The mixture A₃B₂ in a one-dimensional trap, with contact forces

Three bosons A of mass 1 and two bosons B of mass 6 move in ℝ, each with p²/2m + ½mx² (ħ = ω = 1). A pair at distance r has V = 0.25δ(r) for AA, V = δ(r) for AB and V = 0.5δ(r) for BB. E is the ground-state energy.

Bounds, including those on the pairs' levels, are rounded outwards (lower ones down, upper ones up). The gap and its percentage come from the printed numbers.

The total mass is 3 + 12 = 15. Post's identity makes H − 1/2 a sum of pair terms ½wp² + ½kr² + V, with k = mm′/15 and w = (m + m′)²/(15mm′). For gδ(r) the lowest level is η√(wk), where 2Γ(¾ − η/2)/Γ(¼ − η/2) = −γ and γ = g/(w³k)^¼.
pair | number | k | w | √(wk) | γ | η | level ≥
AA | 3 | 1/15 | 4/15 | 0.1333 | 1.326 | 0.9694 | 0.1292
AB | 6 | 2/5 | 49/90 | 0.46667 | 1.9839 | 1.08169 | 0.5047
BB | 1 | 12/5 | 4/15 | 0.80000 | 1.08253 | 0.91385 | 0.7310
So E ≥ 0.5 + 3 × 0.1292 + 6 × 0.5047 + 0.7310 = 4.6468.

The internal kinetic energy of A₃ and B₂ can be reshared, since any normalized mix of pᵢ − P/N, pⱼ − P′/N′ and two species' relative momentum is conjugate to r, with P and P′ their total momenta. A share s from N bosons of total mass M gives like pairs w = 4s/M, and n unlike pairs √w = Σ√(s(N − 1)²/Mn) + √((M + M′)²/15MM′n). A gives 0.17 (was 1/5) to AA and 0.83 (was 4/5) to AB; B gives 0.28 (was 1/5) to AB and 0.72 (was 4/5) to BB (20 ms to optimize).
pair | w, rounded down | √(wk) | γ | η | level ≥
AA | 0.17 × 4/3 ≥ 0.22666 | 0.1229 | 1.498 | 1.0035 | 0.1233
AB | [√(0.83 × 2/9) + √(0.28 × 1/72) + √(5/72)]² ≥ 0.57055 | 0.47772 | 1.91542 | 1.07204 | 0.5121
BB | 0.72 × 1/3 ≥ 0.24000 | 0.75895 | 1.17154 | 0.93527 | 0.7098
Now E ≥ 0.5 + 3 × 0.1233 + 6 × 0.5121 + 0.7098 = 4.6523.

From above take exp(−½Σar²), with a = 0.047 for AA, 0.18 for AB and 1.6 for BB. A pair has ⟨r²⟩ = (1/2)R and ⟨δ⟩ = 1/√(πR), where R is its resistance in a network of conductances a. Modes within A have stiffness 3 × 0.047 + 2 × 0.18 = 0.501 and within B have stiffness 3 × 0.18 + 2 × 1.6 = 3.74. Energies are rounded up.
pair | R | (1/4)a(1/m + 1/m′) | (1/4)kR | ⟨V⟩ | all such pairs
AA | 2/0.501 ≈ 3.992 | 0.0235 | 0.0666 | 0.0706 | 0.4821
AB | (2/3)/0.501 + (1/2)/3.74 + 1/1.080 ≈ 2.3903 | 0.0525 | 0.2391 | 0.3650 | 3.9396
BB | 2/3.74 ≈ 0.5348 | 0.1334 | 0.3209 | 0.3858 | 0.8401
With the centre of mass, E ≤ 5.7618.

So 4.6523 ≤ E ≤ 5.7618. The gap 1.1095 is 40% of the trial state's Σ|⟨V⟩| = 2.79, and resharing gained little. Gaussians of the unrounded widths overshoot the reshared levels by totals of 0.0843 for AA, 0.9100 for AB and 0.1091 for BB, leaving 0.0061 for the trial state's extra kinetic energy and rounding.

Changing only AB gives:
V for AB | A's share to AB | Post | reshared | upper
−δ(r) | 0.97 | −3.728 | −2.890 | −0.617
0.5δ(r) | 0.78 | 4.112 | 4.112 | 4.587
2δ(r) | 0.88 | 5.122 | 5.160 | 7.777